Casimir inequalities for the spin-½ Heisenberg four-leg ladder

Each cell n ∈ ℤ has spins aₙ, bₙ, cₙ and dₙ of length ½ (ħ = 1), and

H = Σₙ [4 (aₙ·aₙ₊₁ + bₙ·bₙ₊₁ + cₙ·cₙ₊₁ + dₙ·dₙ₊₁) + aₙ·bₙ + bₙ·cₙ + cₙ·dₙ].

Bound the ground-state energy per cell, e, in exact rationals by adding angular momenta.

Bounds and percentage ranges are rounded outwards (lower ends down, upper ends up). The gap and percentages come from the printed bounds.

Averaged over n, let x = ⟨aₙ·aₙ₊₁ + dₙ·dₙ₊₁⟩/2, y = ⟨bₙ·bₙ₊₁ + cₙ·cₙ₊₁⟩/2, z = ⟨aₙ·bₙ + cₙ·dₙ⟩/2 and u = ⟨bₙ·cₙ⟩, so that e = 8x + 8y + 2z + u. A block here is two groups of spins, with one coupling inside each and one between them. The pairs in a group of total length A add up to [A(A + 1) − Σs(s + 1)]/2, and groups of lengths A ≥ B have a scalar product in [−B(A + 1), AB]. A block's lowest level, averaged over its images under the lattice's symmetries, is a linear inequality on the means, and a linear program combines these.

Single bonds give x ≥ −3/4, y ≥ −3/4, z ≥ −3/4 and u ≥ −3/4, so e ≥ −6 − 6 − 3/2 − 3/4 = −57/4 = −14.25.

Blocks of three spins:
- a₂·(a₁ + a₃) ≥ −½×(1 + 1), so x ≥ −1/2 (the last optimum had −3/4).
- a₁·(b₁ + a₂) ≥ −½×(1 + 1), so x + z ≥ −1 (was −3/2).
- b₂·(b₁ + b₃) ≥ −½×(1 + 1), so y ≥ −1/2 (was −3/4).
- b₁·(a₁ + c₁) ≥ −½×(1 + 1), so z + u ≥ −1 (was −3/2).
Then e = 7x + (x + z) + 8y + (z + u) ≥ −7/2 − 1 − 4 − 1 = −19/2 = −9.5. An optimal point is x = −1/2, y = −1/2, z = −1/2, u = −1/2.

Blocks of four spins:
- a₂·(a₁ + b₂ + a₃) ≥ −½×(3/2 + 1), so 2x + z ≥ −5/4 (was −3/2).
- b₂·(b₁ + c₂ + b₃) ≥ −½×(3/2 + 1), so 2y + u ≥ −5/4 (was −3/2).
Then e = 4x + 2(2x + z) + 6y + (2y + u) ≥ −2 − 5/2 − 3 − 5/4 = −35/4 = −8.75. An optimal point is x = −1/2, y = −1/2, z = −1/4, u = −1/4. Such blocks of five or six gain nothing in x, y, z and u alone.

All two-group blocks of up to six among nine consecutive spins (ordered a₁, b₁, c₁, d₁, a₂, …), with 16 unknowns, stay at −35/4.

From above, take products of blocks in which two groups at full length are coupled to their least total spin. The projection theorem gives the moments, and a bond between blocks has their product. Periods of 1 and 2 cells were searched.
- Single spins, repeated every two cells: point a₁, c₁, b₂, d₂ up and b₁, d₁, a₂, c₂ down. Then x = −1/4, y = −1/4, z = −1/4 and u = −1/4, so e ≤ −19/4 = −4.75.
- Pairs, repeated every two cells: couple a₁ with a₂ to a singlet, so that ⟨a₁·a₂⟩ = −3/4; likewise b₁ with b₂; likewise c₁ with c₂; likewise d₁ with d₂. Then x = (−2×3/4 + 2×0)/4 = −3/8, y = (−2×3/4 + 2×0)/4 = −3/8, z = 0 and u = 0, so e ≤ −6.
- Up to four spins: nothing lower was found.

Numerically, weighted clusters of 13 spins certify e ≥ −8.177 (0.6 s for the best cluster tried), and a matrix-product state of bond dimension 32 certifies e ≤ −7.315 (2 s). The gap between the rational bounds −35/4 and −6 is 2.75, about 38% of |e| ≈ 7.315. By the numerical bounds, the rational lower bound's own error is 20 to 53% of that gap.

The matrix-product state has x = −0.4286, y = −0.4191, z = −0.1778 and u = −0.1782 (uncertified). Its excess over −35/4, which includes its own error, is the sum of each inequality's slack times its multiplier:

inequality | slack | multiplier | product
x ≥ −1/2 | 0.0714 | 4 | 0.2856
2x + z ≥ −5/4 | 0.2150 | 2 | 0.4300
y ≥ −1/2 | 0.0809 | 6 | 0.4854
2y + u ≥ −5/4 | 0.2336 | 1 | 0.2336

These products, from the rounded means, add up to 1.4346.

With coupling J on the z and u bonds, e = 8x + 8y + 2Jz + Ju. Other blocks then matter too:
- b₂·(b₁ + a₂ + b₃) ≥ −½×(3/2 + 1), so 2y + z ≥ −5/4.
- b₂·(b₁ + a₂ + c₂ + b₃) ≥ −½×(2 + 1), so 2y + z + u ≥ −3/2.

J | optimal x, y, z, u | e ≥
0 to 4 | −1/2, −1/2, −1/4, −1/4 | −8 − (3/4)J
4 to 16 | −1/4, −1/4, −3/4, −1/4 | −4 − (7/4)J